Anticommuting sets for the cluster model in a field on a graph of five sites and eight bonds

Each site has a spin ½ with Pauli matrices X, Y, Z, and a string is a product of these. Enclose the lowest eigenvalue E₀ of
  (a) H = −2X₁Z₂Z₃ − 2Z₁X₂Z₃Z₄Z₅ − 2Z₁Z₂X₃Z₄Z₅ − Z₂Z₃X₄Z₅ − 2Z₂Z₃Z₄X₅ − X₁ − X₂ − X₃ − 2X₄ − X₅
  (b) H = −X₁Z₂Z₃ − Z₁X₂Z₃Z₄Z₅ − 3Z₁Z₂X₃Z₄Z₅ − Z₂Z₃X₄Z₅ − 3Z₂Z₃Z₄X₅ − X₁ − 3X₂ − X₃ − 3X₄ − 2X₅

Bounds are rounded outwards (lower ones down, upper ones up). Percentages come from the rounded numbers as printed.

(a) Giving each term its own lowest eigenvalue, E₀ ≥ −15. These terms anticommute:
  X₁Z₂Z₃ with X₂, X₃
  Z₁X₂Z₃Z₄Z₅ with X₁, X₃, X₄, X₅
  Z₁Z₂X₃Z₄Z₅ with X₁, X₂, X₄, X₅
  Z₂Z₃X₄Z₅ with X₂, X₃, X₅
  Z₂Z₃Z₄X₅ with X₂, X₃, X₄
A sum Σ aP of mutually anticommuting strings squares to Σ a², so it is at least −√(Σ a²). Splitting the terms into such groups,
  −X₁ − 2Z₁Z₂X₃Z₄Z₅ ≥ −√(1 + 4) = −√5
  −X₂ − 2X₁Z₂Z₃ ≥ −√(1 + 4) = −√5
  −X₃ − 2Z₂Z₃Z₄X₅ ≥ −√(1 + 4) = −√5
  −2X₄ − 2Z₁X₂Z₃Z₄Z₅ ≥ −√(4 + 4) = −2√2
  −X₅ − Z₂Z₃X₄Z₅ ≥ −√(1 + 1) = −√2
and E₀ ≥ −3√2 − 3√5 ≥ −10.9509.

Putting a = ⟨P⟩ gives Σ⟨P⟩² ≤ 1 on any such set. These inequalities can be added with weights, even where the sets overlap. The weighted sets
  1 × {X₁Z₂Z₃, X₂}
  3 × {X₁Z₂Z₃, X₃}
  2 × {Z₂Z₃Z₄X₅, X₂}
  2 × {Z₂Z₃Z₄X₅, X₄}
  2 × {Z₂Z₃X₄Z₅, X₅}
  3 × {Z₁Z₂X₃Z₄Z₅, X₁}
  1 × {Z₁Z₂X₃Z₄Z₅, X₅}
  4 × {Z₁X₂Z₃Z₄Z₅, X₄}
add up to 4⟨X₁Z₂Z₃⟩² + 4⟨Z₁X₂Z₃Z₄Z₅⟩² + 4⟨Z₁Z₂X₃Z₄Z₅⟩² + 2⟨Z₂Z₃X₄Z₅⟩² + 4⟨Z₂Z₃Z₄X₅⟩² + 3⟨X₁⟩² + 3⟨X₂⟩² + 3⟨X₃⟩² + 6⟨X₄⟩² + 3⟨X₅⟩² ≤ 18. By Cauchy–Schwarz, with each squared coupling divided by its coefficient in that sum,
  ⟨H⟩² ≤ 18·(4/4 + 4/4 + 4/4 + 1/2 + 4/4 + 1/3 + 1/3 + 1/3 + 4/6 + 1/3) = 117,
so E₀ ≥ −3√13 ≥ −10.8167.

For an upper bound, start from the state with X₁Z₂Z₃ = Z₂Z₃Z₄X₅ = Z₂Z₃X₄Z₅ = Z₁Z₂X₃Z₄Z₅ = Z₁X₂Z₃Z₄Z₅ = 1. With c = cos θ and s = sin θ, U = exp(iθG/2) has U†PU = cP + i·sPG if P anticommutes with G. Apply U in turn for
  G = Z₂Z₃Y₄X₅, c₁ = 24/25, s₁ = −7/25
  G = Y₁X₂Z₃Z₄Z₅, c₂ = 40/41, s₂ = −9/41
  G = Z₂Z₃X₄Y₅, c₃ = 40/41, s₃ = −9/41
Only products of the fixed strings have nonzero means in the starting state, so ⟨X₁Z₂Z₃⟩ = 1, ⟨Z₁X₂Z₃Z₄Z₅⟩ = ⟨Z₁Z₂X₃Z₄Z₅⟩ = c₁c₂c₃ = 1536/1681, ⟨Z₂Z₃X₄Z₅⟩ = c₃ = 40/41, ⟨Z₂Z₃Z₄X₅⟩ = c₁ = 24/25, ⟨X₁⟩ = −c₁s₂ = 216/1025, ⟨X₂⟩ = ⟨X₃⟩ = 0, ⟨X₄⟩ = −s₁c₂ = 56/205, ⟨X₅⟩ = −s₃ = 9/41. This gives ⟨H⟩ = −2 − 2·(1536/1681) − 2·(1536/1681) − 40/41 − 2·(24/25) − 216/1025 − 2·(56/205) − 9/41 ≤ −9.5271.

Hence −10.8167 ≤ E₀ ≤ −9.5271, a gap of 14% of the trial energy's depth below the spectrum's mean (at 0). Numerically (uncertified) E₀ ≈ −9.7118, so the lower bound has 86% of the slack. In the numerical ground state the sets have Σ⟨P⟩² ≈ 0.98, 0.98, 0.83, 0.96, 0.94, 0.86, 0.84, 0.90. Equality in the bound would need, among other things, ⟨X₂⟩ ≈ 0.55, ⟨X₃⟩ ≈ 0.55 and ⟨X₄⟩ ≈ 0.55, where that state has 0.09, 0.09 and 0.36.

(b) Term by term, E₀ ≥ −19. Grouping the terms,
  −X₁ − Z₁X₂Z₃Z₄Z₅ ≥ −√(1 + 1) = −√2
  −3X₂ − 3Z₂Z₃Z₄X₅ ≥ −√(9 + 9) = −3√2
  −X₃ − X₁Z₂Z₃ ≥ −√(1 + 1) = −√2
  −3X₄ − 3Z₁Z₂X₃Z₄Z₅ ≥ −√(9 + 9) = −3√2
  −2X₅ − Z₂Z₃X₄Z₅ ≥ −√(4 + 1) = −√5
and E₀ ≥ −8√2 − √5 ≥ −13.5498.

The weighted sets
  2 × {X₁Z₂Z₃, X₃}
  6 × {Z₂Z₃Z₄X₅, X₂}
  1 × {Z₂Z₃Z₄X₅, X₄}
  2 × {Z₂Z₃X₄Z₅, X₅}
  2 × {Z₁Z₂X₃Z₄Z₅, X₁}
  3 × {Z₁Z₂X₃Z₄Z₅, X₄}
  2 × {Z₁Z₂X₃Z₄Z₅, X₅}
  2 × {Z₁X₂Z₃Z₄Z₅, X₄}
add up to 2⟨X₁Z₂Z₃⟩² + 2⟨Z₁X₂Z₃Z₄Z₅⟩² + 7⟨Z₁Z₂X₃Z₄Z₅⟩² + 2⟨Z₂Z₃X₄Z₅⟩² + 7⟨Z₂Z₃Z₄X₅⟩² + 2⟨X₁⟩² + 6⟨X₂⟩² + 2⟨X₃⟩² + 6⟨X₄⟩² + 4⟨X₅⟩² ≤ 20. By Cauchy–Schwarz,
  ⟨H⟩² ≤ 20·(1/2 + 1/2 + 9/7 + 1/2 + 9/7 + 1/2 + 9/6 + 1/2 + 9/6 + 4/4) = 1270/7,
so E₀ ≥ −13.4696.

For an upper bound, start from the state with X₁ = X₂ = X₃ = X₄ = X₅ = 1. Apply U in turn for
  G = Z₂Z₃Y₄X₅, c₁ = 12/13, s₁ = 5/13
  G = Y₁Z₂X₃Z₄Z₅, c₂ = 12/13, s₂ = 5/13
Then ⟨X₁Z₂Z₃⟩ = ⟨Z₁X₂Z₃Z₄Z₅⟩ = ⟨Z₂Z₃X₄Z₅⟩ = 0, ⟨Z₁Z₂X₃Z₄Z₅⟩ = s₂ = 5/13, ⟨Z₂Z₃Z₄X₅⟩ = s₁ = 5/13, ⟨X₁⟩ = ⟨X₅⟩ = c₂ = 12/13, ⟨X₂⟩ = ⟨X₄⟩ = c₁c₂ = 144/169, ⟨X₃⟩ = c₁ = 12/13. This gives ⟨H⟩ = −3·(5/13) − 3·(5/13) − 12/13 − 3·(144/169) − 12/13 − 3·(144/169) − 2·(12/13) = −1878/169 ≤ −11.1124.

Hence −13.4696 ≤ E₀ ≤ −11.1124, a gap of 21% of the trial energy's depth below the spectrum's mean (at 0). Numerically E₀ ≈ −11.4223, so the lower bound has 87% of the slack. In the ground state the sets have Σ⟨P⟩² ≈ 0.74, 0.89, 0.92, 0.85, 0.96, 0.83, 0.92, 0.71. Equality in the bound would need, among other things, ⟨Z₁Z₂X₃Z₄Z₅⟩ ≈ 0.64, ⟨Z₁X₂Z₃Z₄Z₅⟩ ≈ 0.74 and ⟨X₁Z₂Z₃⟩ ≈ 0.74, where that state has 0.36, 0.02 and 0.19.